Moment hierarchy for the mixed-field Ising antiferromagnet on the J₁–J₂ square lattice, J = (1, 1), g = 8, h = 2

Spins 1/2 with Pauli matrices X, Y, Z sit on the infinite J₁–J₂ square lattice. Its 2D cell has one site (A), and A(1,0) is A shifted by (1,0) cells. Each cell's four bonds form two symmetry classes:
class 1, J₁ = 1: A–A(1,0), A–A(0,1) (first neighbours, making a connected net)
class 2, J₂ = 1: A–A(1,1), A–A(1,−1) (second neighbours, making separate nets)
H = Σ J ZᵢZⱼ − h Σ Xᵢ − g Σ Zᵢ counts each bond once, with g = 8 and h = 2. Bound the ground-state energy per site, e.

Bounds and proved ranges are rounded outwards (lower ends down, upper ends up). Gaps and percentages come from the printed numbers.

Let z₁, z₂ be the means of ⟨ZZ⟩ over each class, x that of ⟨X⟩ over the sites and m that of ⟨Z⟩ over the sites. Then e = 2z₁ + 2z₂ − 2x − 8m. Squares give a first bound. Products are symmetrized, so that anticommuting strings cancel, and a string outside H is bounded by ±1.
Call A site 0 and A(1,0), A(−1,0), A(0,1), A(0,−1), A(1,1), A(1,−1), A(−1,1), A(−1,−1) sites 1 to 8, with T₁ = Z₀Z₁+Z₀Z₂+Z₀Z₃+Z₀Z₄, T₂ = Z₀Z₅+Z₀Z₆+Z₀Z₇+Z₀Z₈, T₃ = X₀ and T₄ = Z₀. For V = −0.86 − 0.1 T₁ − 0.11 T₂ + 0.5 T₃ + T₄,
  0 ≤ V² = 0.7396 + 0.172 T₁ + 0.1892 T₂ − 0.86 T₃ − 1.72 T₄ + 0.01 T₁² + 0.022 T₁T₂ − 0.1 T₁T₃ − 0.2 T₁T₄ + 0.0121 T₂² − 0.11 T₂T₃ − 0.22 T₂T₄ + 0.25 T₃² + T₃T₄ + T₄².
On average T₁ = 4z₁, T₂ = 4z₂, T₃ = x, T₄ = m, T₁² ≤ 8 + 8z₂, T₁T₂ ≤ 8 + 8z₁, T₁T₃ = 0, T₁T₄ = 4m, T₂² ≤ 16, T₂T₃ = 0, T₂T₄ = 4m, T₃² = 1, T₃T₄ = 0 and T₄² = 1, so 0.864 z₁ + 0.8368 z₂ − 0.86 x − 3.4 m ≥ −2.4392.
Multiplying by 40/17 gives e ≥ −5.7393 + R, with the remainder R = −0.03295 z₁ + 0.03106 z₂ + 0.02353 x (rounded away from zero). Since z₁ ≤ 1, z₂ ≥ −1 and x ≥ −1, R ≥ −0.08754. So e ≥ −5.8269.

Any state bounds e from above. These repeat a unit along the given cell vectors, perhaps with commuting or disjoint gates on top, so that interval arithmetic can evaluate them on the infinite lattice.
optimized unit | repeated by | e ≤
one unentangled spin | (1,0) (0,1) | −5.0753
one spin with 4 commuting gates exp(−iθSᶻSᶻ), one a bond, in local axes | (1,0) (0,1) | −5.1287
one 16-site cluster | (3,2) (2,−4) | −5.1158
one 16-site cluster joined by four 4-site gates | (3,2) (2,−4) | −5.1300

The matrix ⟨P†Q⟩ over any list of operators is positive semidefinite in every state. A ground state averaged over symmetries keeps its energy, so entries can be equated under translations and 8 point operations, and many vanish or coincide by spin symmetries and time reversal. Optimizing over the remaining entries, or moments, is a semidefinite program, whose dual certificate is verified in interval arithmetic. The list is centred on A, with 1 included, and reach is the sum of an operator's sites' distances from the centre, in bonds. For example, with A, A(1,0), A(1,1), A(−1,0) as sites 0 to 3, the matrix's real part includes
P \ Q | Z₀ | Z₁ | Z₂ | Z₃ | iY₀
Z₀ | 1 | z₁ | z₂ | z₁ | x
Z₁ | z₁ | 1 | z₁ | ⟨Z₁Z₃⟩ | 0
Z₂ | z₂ | z₁ | 1 | ⟨Z₂Z₃⟩ | 0
Z₃ | z₁ | ⟨Z₁Z₃⟩ | ⟨Z₂Z₃⟩ | 1 | 0
iY₀ | x | 0 | 0 | 0 | 1

rung | operators added (how many) | moments | e ≥ | relative gap to −5.1300 | uncertified z₁, z₂, x, m | seconds
1 | X, Y, Z to reach 1 (27); H's own bond strings to reach 1 (8) | 34 | −5.1711 | 0.80% | 0.41, 0.39, 0.67, 0.68 | <0.1
2 | X, Y, Z to reach 2 (75); H's own bond strings to reach 2 (20) | 112 | −5.1579 | 0.54% | 0.42, 0.41, 0.68, 0.69 | 0.1
3 | other Pauli strings on bonds to reach 2 (160) | 652 | −5.1402 | 0.20% | 0.45, 0.45, 0.69, 0.70 | 2
4 | X, Y, Z to reach 4 (243); H's own bond strings to reach 4 (72) | 1531 | −5.1392 | 0.18% | 0.46, 0.45, 0.69, 0.70 | 12

Starting from rung 3's −5.1402, each group of operators is either dropped or extended by one shell, and the extensions' gains were used to choose rung 4:
operators | e ≥ if dropped | next reach (how many) | moments | e ≥ if extended
X, Y, Z | −5.1533 | 3 (147) | 924 | −5.1395
H's own bond strings | −5.1403 | 3 (52) | 812 | −5.1400
other Pauli strings on bonds | −5.1579 | not run | – | –
Dropping other Pauli strings on bonds costs most, 0.0177 or 174% of that rung's gap. Of the extensions that were run, that of X, Y, Z gains most, 0.0007 or 6.9% of that rung's gap.

Rung 4 raises the −5.8269 worked out above to −5.1392, with a separate certificate that isn't printed. So −5.1392 ≤ e ≤ −5.1300, which is 0.0547 to 0.0639 below the unentangled state's −5.0753. Diagonalizing 16 sites with periods (4,0) (0,4) gives an uncertified −5.1409, which the lower bound rules out for the infinite lattice. Minimizing and maximizing a mean under rung 3 and e ≤ −5.1300 bounds it too.
symmetry-averaged mean | rung 4, uncertified | best trial state | proved range
z₁ | 0.456 | 0.468 | 0.385 to 0.521
z₂ | 0.449 | 0.466 | 0.373 to 0.517
x | 0.687 | 0.687 | not run
m | 0.697 | 0.703 | 0.654 to 0.737
ZZ on A–A(2,0) (2 steps) | 0.498 | not run | 0.439 to 0.560
ZZ on A–A(2,1) (2 steps) | 0.493 | not run | 0.434 to 0.553
ZZ on A–A(3,0) (3 steps) | 0.483 | not run | 0.374 to 0.561
ZZ on A–A(3,1) (3 steps) | 0.483 | not run | not run
ZZ on A–A(4,0) (4 steps) | 0.488 | not run | not run

At other values of g, rung 3 and a state with commuting gates, its repeating unit and angles chosen afresh for each row, give these bounds, beside the rung's uncertified means:
g | e ≥ | e ≤ | relative gap | z₁ | z₂ | x | m | ZZ on A–A(2,0)
2 | −2.6651 | −2.6214 | 1.7% | −0.02 | −0.54 | 0.65 | 0.12 | 0.55
4 | −3.0992 | −3.0335 | 2.2% | 0.03 | −0.20 | 0.75 | 0.32 | 0.37
6 | −3.9284 | −3.8830 | 1.2% | 0.19 | 0.14 | 0.76 | 0.51 | 0.35
10 | −6.6817 | −6.6800 | 0.025% | 0.69 | 0.69 | 0.54 | 0.84 | 0.70
12 | −8.4426 | −8.4423 | 0.0036% | 0.84 | 0.84 | 0.40 | 0.92 | 0.84
16 | −12.2432 | −12.2431 | 0.00082% | 0.94 | 0.94 | 0.24 | 0.97 | 0.94